Gap of a frustration-free condensate with 3 modes

N bosons with annihilators a, b, c have the Hamiltonian H/N, where H = 2B₁†B₁ + B₂†B₂ + 3B₃†B₃ + B₄†B₄ + 2B₅†B₅ and
B₁ = a² − b²
B₂ = a² − c²
B₃ = ac − bc
B₄ = b² − bc
B₅ = b² − c²
Bound the least nonzero level Δ as N → ∞.

All bounds are rounded outwards (lower ones down, upper ones up). The percentage width comes from the printed bounds.

H is a sum of positive terms hᵢⱼ, one for each pair of particles. On monomials in the creation operators it acts by differentiation, and is an integer matrix. Two particles: H = [[6,0,−4,0,−2], [0,3,0,−3,0], [−4,0,10,−1,−4], [0,−3,−2,4,0], [−2,0,−4,0,6]] on a²,ac,b²,bc,c²; and H = 0 on any other pair. So a pair term has norm at most 13.573.

Upper bounds. A condensate φ on which every B vanishes has zero energy. Move one boson to an eigenvector of the weighted sum of ∇B∇Bᵀ/|φ|². That state is an eigenstate of H/N up to an error of order 1/√N, so each nonzero eigenvalue x is at least Δ. For example, by amplitudes a:b:c,
1:1:1 has [[15,−11,−4], [−11,20,−9], [−4,−9,13]]/3, x(3x² − 48x + 179) = 0, so Δ ≤ (24 − √39)/3 ≤ 5.9184.

Lower bounds. H² sums products of pair terms that coincide (≥ 0), share one particle (T) or are disjoint (R ≥ 0). If T + tR ≥ κH for n particles and some fixed t, averaging over the n-subsets of N particles gives T + tR(n − 3)/(N − 3) ≥ κH(N − 2)/(n − 2). For large N the left side is at most H², so Δ ≥ κ/(n − 2). For n = 3, κ is the least generalized eigenvalue away from the zero mode. On the class of connected states on which H acts:
a³,a²b,a²c,ab²,abc,ac²,b³,b²c,bc²,c³: H = [[18,0,0,−4,0,−2,0,0,0,0], [0,6,0,0,0,0,−12,0,−2,0], [0,0,12,0,−3,0,0,−4,0,−6], [−12,0,0,10,−1,−4,0,0,0,0], [0,0,−6,−2,7,0,0,−6,0,0], [−6,0,0,−4,0,12,0,0,−6,0], [0,−4,0,0,0,0,30,−2,−4,0], [0,0,−4,0,−3,0,−6,18,−2,−12], [0,−2,0,0,0,−6,−12,−2,14,0], [0,0,−2,0,0,0,0,−4,0,18]], T = [[216,0,0,−48,0,−36,0,0,12,0], [0,32,0,0,0,12,−240,20,16,0], [0,0,98,0,−24,0,24,−22,0,−108], [−144,0,0,32,−3,−8,0,6,24,0], [0,0,−48,−6,42,0,18,−84,12,108], [−108,12,0,−8,0,116,72,6,−114,0], [0,−80,8,0,3,24,606,−60,−108,24], [0,20,−22,6,−42,6,−180,234,−20,−240], [36,16,0,24,6,−114,−324,−20,178,0], [0,0,−36,0,18,0,24,−80,0,216]], κ = −3.809
That proves nothing.

Lower bounds on Δ as n grows. Knabe's version uses only the n-particle gap ε and the pair term's norm, and the other columns are κ/(n − 2):
n | largest matrix | gap ε of H ≥ | Knabe (ε − 13.573)/(n − 2) | t = 0 | t = 1 | t = 100 | seconds
3 | 10 | 2.23 | none | fails (≈ −3.8) | fails (≈ −3.8) | fails (≈ −3.8) | 0.01
4 | 15 | 4.517 | none | fails (≈ −1.8) | 0.337 | 3.52 | 0.02
5 | 21 | 7.554 | none | fails (≈ −0.041) | 2.09 | 5.893 | 0.02
7 | 36 | 15.9 | 0.4654 | 1.27 | 2.94 | 5.906 | 0.03
10 | 66 | 34.14 | 2.57 | 1.42 | 4.12 | 5.9115 | 0.04
15 | 136 | 79.75 | 5.09 | 1.46 | 5.60 | 5.9143 | 0.09
25 | 351 | 140.5 | 5.51 | 1.49 | 5.75 | 5.9161 | 0.6

So 5.9161 ≤ Δ ≤ 5.9184, a width of 0.039% of the upper bound. A worst state (uncertified) at n = 25, t = 100 has mean composition 34:32:34%, against 33:33:33% (100% in all before rounding) for the best condensate above.